Stark shift of isothiazole-4-carbaldehyde at 60 kV/cm

Treat isothiazole-4-carbaldehyde (SMILES O=Cc1cnsc1), with the dihedral C(also bonded to H and S)–C–C–O near 0°, as a rigid rotor with principal axes a, b and c, ignoring nuclear spin and any torsion or inversion (whose tunnelling can average away a component of a real dipole). Its calculated dipole (B3LYP/def2-SVPD) is 0.89 D along the a axis and 0.34 D along the b axis. With no angular momentum about the field, a state is a function of the field's direction n = (x, y, z) in the frame (a, b, c). In GHz, with its rounded rotational constants, a coupling of 0.5034 per D·kV/cm and L = −i n×∇ on the unit sphere,

H = 6.36 L_x² + 1.54 L_y² + 1.24 L_z² − 26.9x − 10.3y.

Bound its lowest eigenvalue E, and how well 60 kV/cm orients the dipole. All claims are about this model, not about experiment.

Bounds, including derived ones and any figure marked "at least", are rounded outwards (lower ones down, upper ones up), and the field term's minimum is rounded down. Gaps and percentages come from the printed bounds.

The field term alone gives E ≥ −28.8046. To use the kinetic energy, take Barta's bound E ≥ min Hψ/ψ with ψ = exp(k·n). The linear part of this local energy is (2.78k_x − 26.9)x + (7.6k_y − 10.3)y, when k_z = 0, and the rest is −6.36(n×k)_x² − 1.54(n×k)_y² − 1.24(n×k)_z². Cancelling the linear part, with k ≈ (9.68, 1.36, 0), proves E ≥ −156, worse than before. The better choice k = (2.5, 0.63, 0) has

Hψ/ψ ≈ −19.95x − 5.512y − 0.4922x² + 3.906xy − 7.75y² − 12.1493z².

Add 12.15(x² + y² + z² − 1), which is zero, and complete the squares:

11.66(x + 0.1675y − 0.8556)² + 4.073(y − 0.2664)² + 0.000716z² − 20.9741.

Done in exact fractions, this gives E ≥ −20.975.

From above, k = (3, 0.74, 0) has |⟨n⟩| = coth 2|k| − 1/(2|k|) = 0.8381920, with |k| = 3.089919, and energy (0.8381920/3.089919)(1.39·3² + 3.8·0.74² − 26.9·3 − 10.3·0.74). Hence E ≤ −20.000.

For a convergent ladder, keep the spherical harmonics up to J, and within the rest replace the field term by its minimum, about −28.8046. That lowers H and leaves only shell J + 1 coupled; higher shells lie above 1.24(J + 2)(J + 3) − 28.8046. At J = 0 the coupled levels solve E = −26.9²/[3(−26.02 − E)] − 10.3²/[3(−21.20 − E)], the rest of shell 1 lies at −20.90, and the bound is the least of all these.

J | lower | Ritz (upper) | gap/|E| | time
0 | −34 | 0 | 170% | 5 ms
1 | −30 | −15 | 75% | 4 ms
2 | −23.3 | −19.0 | 21% | 4 ms
3 | −20.26 | −19.89 | 1.8% | 7 ms
4 | −20.040 | −20.021 | 0.095% | 6 ms
5 | −20.03169 | −20.03103 | 0.0033% | 6 ms
6 | −20.031467 | −20.031450 | 8.5×10⁻⁵% | 9 ms
7 | −20.031462 | −20.031461 | 5.0×10⁻⁶% | 10 ms

So the exponentials miss E by 4.7% from below and 0.16% from above, and the ladder passes them at J = 3 and J = 4. Second-order perturbation theory, −(26.9²/2.78 + 10.3²/7.6)/3 = −91.4, is too low by at least 71. Harmonic libration about the field, with quanta 8.452 and 11.15, gives half their sum less 28.8046, or −19, too high by at least 1.0. Taken alone, the dipole along a gives [−18.967, −18.966] and the dipole along b gives [−3.5965, −3.5964]; their sum is too low by at least 2.5.

E is concave in the field, and its slope against the relative field is −√(26.9² + 10.3²)⟨cos⟩, for the angle between dipole and field. At 59.4 and 60.6 kV/cm it is at least −19.79236 and −20.27081, against at most −20.03146 midway. So (−19.79236 + 20.03146)/0.01 ≤ √(26.9² + 10.3²)⟨cos⟩ ≤ (−20.03146 + 20.27081)/0.01, and for isothiazole-4-carbaldehyde ⟨cos⟩ lies in [0.83007, 0.83095]. The last Ritz state has ⟨n⟩ = (0.811, 0.206, 0), uncertified, for a dipole along (0.934, 0.358, 0). The next eigenvalue of this H, 2.78 above E without a field, lies in [−8.260092, −8.260079] by the last row's matrices, which is 11.7713 to 11.7714 above it.

Gaps and ratios use the printed bounds unless stated. Intermediate decimals and uncertified values are each rounded from full precision. The comparisons with E use the table's best bounds, which are tighter than the worked exponentials'.